Mean-field theory and entanglement in the transverse-field Ising model on a bow tie

Each site has a spin ½ with Pauli matrices X, Y, Z, and a string is a product of these. Is the lowest energy of a product of single-site states also a lower bound on the lowest eigenvalue E₀?
  (a) H = Z₁Z₂ − Z₁Z₃ + Z₂Z₃ − 2Z₃Z₄ − 2Z₃Z₅ − 2Z₄Z₅ − 4X₁ − 4X₂ − 4X₃ − 4X₄ − 4X₅
  (b) H = Z₁Z₂ + Z₁Z₃ + Z₂Z₃ + Z₃Z₄ + Z₃Z₅ + Z₄Z₅ − 2X₁ − 2X₂ − 2X₃ − 2X₄ − 2X₅

Bounds are rounded outwards (lower ones down, upper ones up). Percentages come from the rounded numbers as printed.

(a) Such a product, with Bloch vectors (xᵢ, yᵢ, zᵢ), has the energy E = z₁z₂ − z₁z₃ + z₂z₃ − 2z₃z₄ − 2z₃z₅ − 2z₄z₅ − 4x₁ − 4x₂ − 4x₃ − 4x₄ − 4x₅. Each vector has length at most 1, so with one Lagrange multiplier for each site,
  L = 5(x₁² + z₁²) + 5(x₂² + z₂²) + 5(x₃² + z₃²) + 5(x₄² + z₄²) + 5(x₅² + z₅²) ≤ 25,
and completing the squares gives
  2E + L + 16 = (1/5)(5x₁ − 4)² + (1/5)(5x₂ − 4)² + (1/5)(5x₃ − 4)² + (1/5)(5x₄ − 4)² + (1/5)(5x₅ − 4)² + (1/5)(5z₁ + z₂ − z₃)² + (3/10)(4z₂ + z₃)² + (1/5)(−2z₃ + 5z₄ − 2z₅)² + (7/15)(−2z₃ + 3z₅)² + (11/6)z₃².
So every product of single-site states, and every mixture of them, has E ≥ −(25 + 16)/2 = −41/2 = −20.5.

Now allow entanglement, and take these blocks side by side (unnormalized, with Z = 1 on ↑):
  |↑↑⟩ + |↑↓⟩ + |↓↑⟩ + |↓↓⟩ on sites 1 and 2, with ⟨X₁⟩ = ⟨X₂⟩ = 1, ⟨Z₁⟩ = ⟨Z₂⟩ = ⟨Z₁Z₂⟩ = 0
  5|↑↑↑⟩ + 3|↑↑↓⟩ + 3|↑↓↑⟩ + 3|↑↓↓⟩ + 3|↓↑↑⟩ + 3|↓↑↓⟩ + 3|↓↓↑⟩ + 5|↓↓↓⟩ on sites 3, 4 and 5, with ⟨X₃⟩ = ⟨X₄⟩ = ⟨X₅⟩ = 12/13, ⟨Z₃⟩ = 0, ⟨Z₃Z₄⟩ = ⟨Z₃Z₅⟩ = ⟨Z₄Z₅⟩ = 4/13
A term's mean is the product of its parts' means in the blocks. This gives ⟨H⟩ = −2·(4/13) − 2·(4/13) − 2·(4/13) − 4 − 4 − 4·(12/13) − 4·(12/13) − 4·(12/13) = −272/13 ≤ −20.9230. That is 2.1% deeper than the bound on products. So mean-field theory gives no lower bound, and every ground state is entangled.

On any set of mutually anticommuting strings P, Σ⟨P⟩² ≤ 1, because the operator Σ⟨P⟩P has the mean Σ⟨P⟩² and squares to that same number. These inequalities can be added with weights. The weighted sets
  1 × {Z₁Z₂, X₁}
  1 × {Z₁Z₂, X₂}
  2 × {Z₁Z₃, X₁}
  2 × {Z₂Z₃, X₂}
  3 × {Z₃Z₄, X₃}
  3 × {Z₃Z₅, X₅}
  3 × {Z₄Z₅, X₄}
add up to 2⟨Z₁Z₂⟩² + 2⟨Z₁Z₃⟩² + 2⟨Z₂Z₃⟩² + 3⟨Z₃Z₄⟩² + 3⟨Z₃Z₅⟩² + 3⟨Z₄Z₅⟩² + 3⟨X₁⟩² + 3⟨X₂⟩² + 3⟨X₃⟩² + 3⟨X₄⟩² + 3⟨X₅⟩² ≤ 15. By Cauchy–Schwarz, with each squared coupling divided by its coefficient in that sum,
  ⟨H⟩² ≤ 15·(1/2 + 1/2 + 1/2 + 4/3 + 4/3 + 4/3 + 16/3 + 16/3 + 16/3 + 16/3 + 16/3) = 965/2,
so all states have ⟨H⟩ ≥ −√1930/2 ≥ −21.9659.

Hence −21.9659 ≤ E₀ ≤ −20.9230, a gap of 5.0% of the trial energy's depth below the spectrum's mean (at 0). Numerically (uncertified) E₀ ≈ −21.1547, so the lower bound has 78% of the slack.

(b) Here E = z₁z₂ + z₁z₃ + z₂z₃ + z₃z₄ + z₃z₅ + z₄z₅ − 2x₁ − 2x₂ − 2x₃ − 2x₄ − 2x₅. With
  L = 2(x₁² + z₁²) + 2(x₂² + z₂²) + 2(x₃² + z₃²) + 2(x₄² + z₄²) + 2(x₅² + z₅²) ≤ 10,
we have
  2E + L + 10 = 2(x₁ − 1)² + 2(x₂ − 1)² + 2(x₃ − 1)² + 2(x₄ − 1)² + 2(x₅ − 1)² + (1/2)(2z₁ + z₂ + z₃)² + (1/6)(3z₂ + z₃)² + (1/2)(z₃ + 2z₄ + z₅)² + (1/6)(z₃ + 3z₅)² + (2/3)z₃².
So every product of single-site states has E ≥ −(10 + 10)/2 = −10.

Now allow entanglement, and take these blocks side by side:
  3|↑↑⟩ + 4|↑↓⟩ + 4|↓↑⟩ + 3|↓↓⟩ on sites 1 and 2, with ⟨X₁⟩ = ⟨X₂⟩ = 24/25, ⟨Z₁⟩ = ⟨Z₂⟩ = 0, ⟨Z₁Z₂⟩ = −7/25
  2|↑↑↑⟩ + 3|↑↑↓⟩ + 3|↑↓↑⟩ + 3|↑↓↓⟩ + 3|↓↑↑⟩ + 3|↓↑↓⟩ + 3|↓↓↑⟩ + 2|↓↓↓⟩ on sites 3, 4 and 5, with ⟨X₃⟩ = ⟨X₄⟩ = ⟨X₅⟩ = 30/31, ⟨Z₃⟩ = 0, ⟨Z₃Z₄⟩ = ⟨Z₃Z₅⟩ = ⟨Z₄Z₅⟩ = −5/31
This gives ⟨H⟩ = −7/25 − 5/31 − 5/31 − 5/31 − 2·(24/25) − 2·(24/25) − 2·(30/31) − 2·(30/31) − 2·(30/31) = −8068/775 ≤ −10.4103. That is 4.1% deeper than the bound on products, so the ground state is entangled.

The weighted sets
  4 × {Z₁Z₂, X₁}
  1 × {Z₁Z₂, X₂}
  2 × {Z₁Z₃, X₁}
  3 × {Z₁Z₃, X₃}
  5 × {Z₂Z₃, X₂}
  3 × {Z₃Z₄, X₃}
  2 × {Z₃Z₄, X₄}
  5 × {Z₃Z₅, X₅}
  4 × {Z₄Z₅, X₄}
  1 × {Z₄Z₅, X₅}
add up to 5⟨Z₁Z₂⟩² + 5⟨Z₁Z₃⟩² + 5⟨Z₂Z₃⟩² + 5⟨Z₃Z₄⟩² + 5⟨Z₃Z₅⟩² + 5⟨Z₄Z₅⟩² + 6⟨X₁⟩² + 6⟨X₂⟩² + 6⟨X₃⟩² + 6⟨X₄⟩² + 6⟨X₅⟩² ≤ 30. By Cauchy–Schwarz,
  ⟨H⟩² ≤ 30·(1/5 + 1/5 + 1/5 + 1/5 + 1/5 + 1/5 + 4/6 + 4/6 + 4/6 + 4/6 + 4/6) = 136,
so all states have ⟨H⟩ ≥ −2√34 ≥ −11.6620.

Hence −11.6620 ≤ E₀ ≤ −10.4103, a gap of 12% of the trial energy's depth below the spectrum's mean (at 0). Numerically E₀ ≈ −10.5879, so the lower bound has 86% of the slack.